Casimir bounds for Mn₄Fe as a ring of 5

Sites 1, 2, 4, 5 are Mn³⁺ (s = 2); site 3 is Fe³⁺ (s = 5/2). H = Σ J Sᵢ·Sⱼ over 5 bonds (model values, cm⁻¹):
J = 20 on 1–2, 4–5
J = 10 on 2–3, 3–4
J = 6 on 1–5
Bound E₀, the lowest of its 3750 energies, by splitting H into solvable pieces.

Bounds, including those in the coupled state's steps, are rounded outwards (lower ones down, upper ones up). Gaps, the slack and its shares come from the printed numbers.

If H is a sum of pieces, E₀ is at least the sum of their lowest eigenvalues. S(A) sums the spins on the sites A, so S(A)² = Σ s(s+1) + 2Σ Sᵢ·Sⱼ. Two such spins of sizes a and b, coupled to c (written a ⊗ b → c), have S(A)·S(B) = [c(c+1) − a(a+1) − b(b+1)]/2. Images are under (1 5)(2 4).

Minimizing each bond, E₀ ≥ −2×20×2×(2 + 1) − 6×2×(2 + 1) − 2×10×2×(5/2 + 1) = −416. That would need S₁·S(2,5) = −2×6 = −12, below its minimum −10.

A star is a site with some of its neighbours. A linear program shares the couplings among stars:
  3 S₁·S(2,5) ≥ −3×2×(4 + 1) = −30; likewise S₅·S(1,4)
  10 S₂·S(1,3) ≥ −10×2×(9/2 + 1) = −110; likewise S₄·S(3,5)
  7 S₁·S₂ ≥ −7×2×(2 + 1) = −42; likewise S₄·S₅
Pairs in several pieces get their full J: 10 + 7 + 3 = 20 on 1–2; 2×3 = 6 on 1–5 (and pairs equivalent by symmetry). So E₀ ≥ −2×30 − 2×110 − 2×42 = −364.

S(A)², S(B)² and S(A)·S(B) commute, so mixed pieces are solvable too, bonded or not:
  (28/5) S(2,4)·S(1,3,5) + (103/20) S(2,4)² + (27/20) S(1,3,5)² is least at 4 ⊗ 13/2 → 5/2: (28/5)×(−30) + (103/20)×20 + (27/20)×(195/4) = 13/16
  −(9/20) S₁·S(3,4) + (7/40) S(3,4)² is least at 2 ⊗ 5/2 → 9/2: −(9/20)×5 + (7/40)×(35/4) = −23/32 [2 images]
  (81/20) S₂·S(1,3) + (9/10) S(1,3)² is least at 2 ⊗ 9/2 → 5/2: (81/20)×(−11) + (9/10)×(99/4) = −891/40 [2 images]
  −(103/20) S₂·S(4,5) + (207/40) S(4,5)² is least at 2 ⊗ 0 → 2: −(103/20)×0 + (207/40)×0 = 0 [2 images]
  −(81/20) S₃·S(1,5) + (33/20) S(1,5)² is least at 5/2 ⊗ 3 → 11/2: −(81/20)×(15/2) + (33/20)×12 = −423/40
Pairs in several pieces get their full J: 207/20 + 28/5 + 81/20 = 20 on 1–2; 27/10 + 9/5 − 9/20 − 81/20 = 0 on 1–3; 28/5 − 9/20 − 103/20 = 0 on 1–4; 33/10 + 27/10 = 6 on 1–5; 28/5 + 81/20 + 7/20 = 10 on 2–3; 103/10 − 2×103/20 = 0 on 2–4 (and pairs equivalent by symmetry). Subtract the squares' s(s+1) terms, (783/20)×6 + (7/2)×(35/4) = 10621/40. So E₀ ≥ 13/16 − 2×23/32 − 2×891/40 − 423/40 − 10621/40 = −12851/40.

Any state's mean energy bounds E₀ from above. A collinear state with 2, 4 down frustrates 1–5 and gives −2×80 − 2×50 + 24 = −236. In a coupled state Sᵢ acts as gᵢS(A) (projection theorem), with g = 1 at first. Joining A to B adds the energy K times the product S(A)·S(B), where K = Σ J gᵢgⱼ over the bonds between them:
  Align S(1,3) to 9/2: g = 4/9 for s = 2 and 5/9 for s = 5/2.
  S(1,3) with S₂, 9/2 ⊗ 2 → 5/2: product (8.75 − 24.75 − 6)/2 = −11, K = 20×(4/9) + 10×(5/9) = 130/9, energy −1430/9; g scales by (24.75 − 11)/8.75 = 11/7 and −4/7.
  S(1,2,3) with S₅, 5/2 ⊗ 2 → 9/2: product (24.75 − 8.75 − 6)/2 = 5, K = 6×(44/63) = 88/21, energy 440/21; g scales by (8.75 + 5)/24.75 = 5/9 and 4/9.
  S(1,2,3,5) with S₄, 9/2 ⊗ 2 → 5/2: product (8.75 − 24.75 − 6)/2 = −11, K = 10×(275/567) + 20×(4/9) = 7790/567, energy < −151.128.
So E₀ ≤ −1430/9 + 440/21 − 151.128 < −289.06, with S = 5/2.

method | certified E₀ | relative gap to −307.87
5 bonds | ≥ −416.00 | 35%
+ 5 stars | ≥ −364.00 | 18%
8 pieces as above | ≥ −321.28 | 4.4%
best mixed pieces found (<0.1 s) | ≥ −321.15 | 4.3%
SDP, ⟨O†O⟩ ≥ 0 for O linear in the spins (6 moments, <0.1 s) | ≥ −357.54 | 16%
SDP, O quadratic (37 moments, <0.1 s) | ≥ −310.69 | 0.92%
collinear | ≤ −236.00 | 23%
coupled | ≤ −289.06 | 6.1%
diagonalization (blocks ≤ 76, <0.1 s) | −307.88 to −307.87 | 0

Uncertified ⟨Sᵢ·Sⱼ⟩, averaged over images, in the ground state (coupled state in brackets): −5.05 (−4.89) on 1–2, −1.94 (3.49) on 1–5, −4.71 (−5.72) on 2–3. The last split's slack, −307.87 + 321.275 = 13.405, divides among its pieces by how far their means in that state (from unrounded correlations) exceed their minima:
piece | mean | minimum | share with images
−5.15 S₂·S(4,5) + 5.175 S(4,5)² | 2.77 | 0 | 41%
5.6 S(2,4)·S(1,3,5) + 5.15 S(2,4)² + 1.35 S(1,3,5)² | 4.3 | 0.8125 | 26%
4.05 S₂·S(1,3) + 0.9 S(1,3)² | −21.32 | −22.275 | 14%
−4.05 S₃·S(1,5) + 1.65 S(1,5)² | −8.85 | −10.575 | 13%
−0.45 S₁·S(3,4) + 0.175 S(3,4)² | −0.35 | −23/32 | 6%

Diagonalization finds S = 3/2 for the ground state, not the coupled state's 5/2. It puts other total spins, led by 5/2, above −305.24, so at least 2.63 cm⁻¹ higher.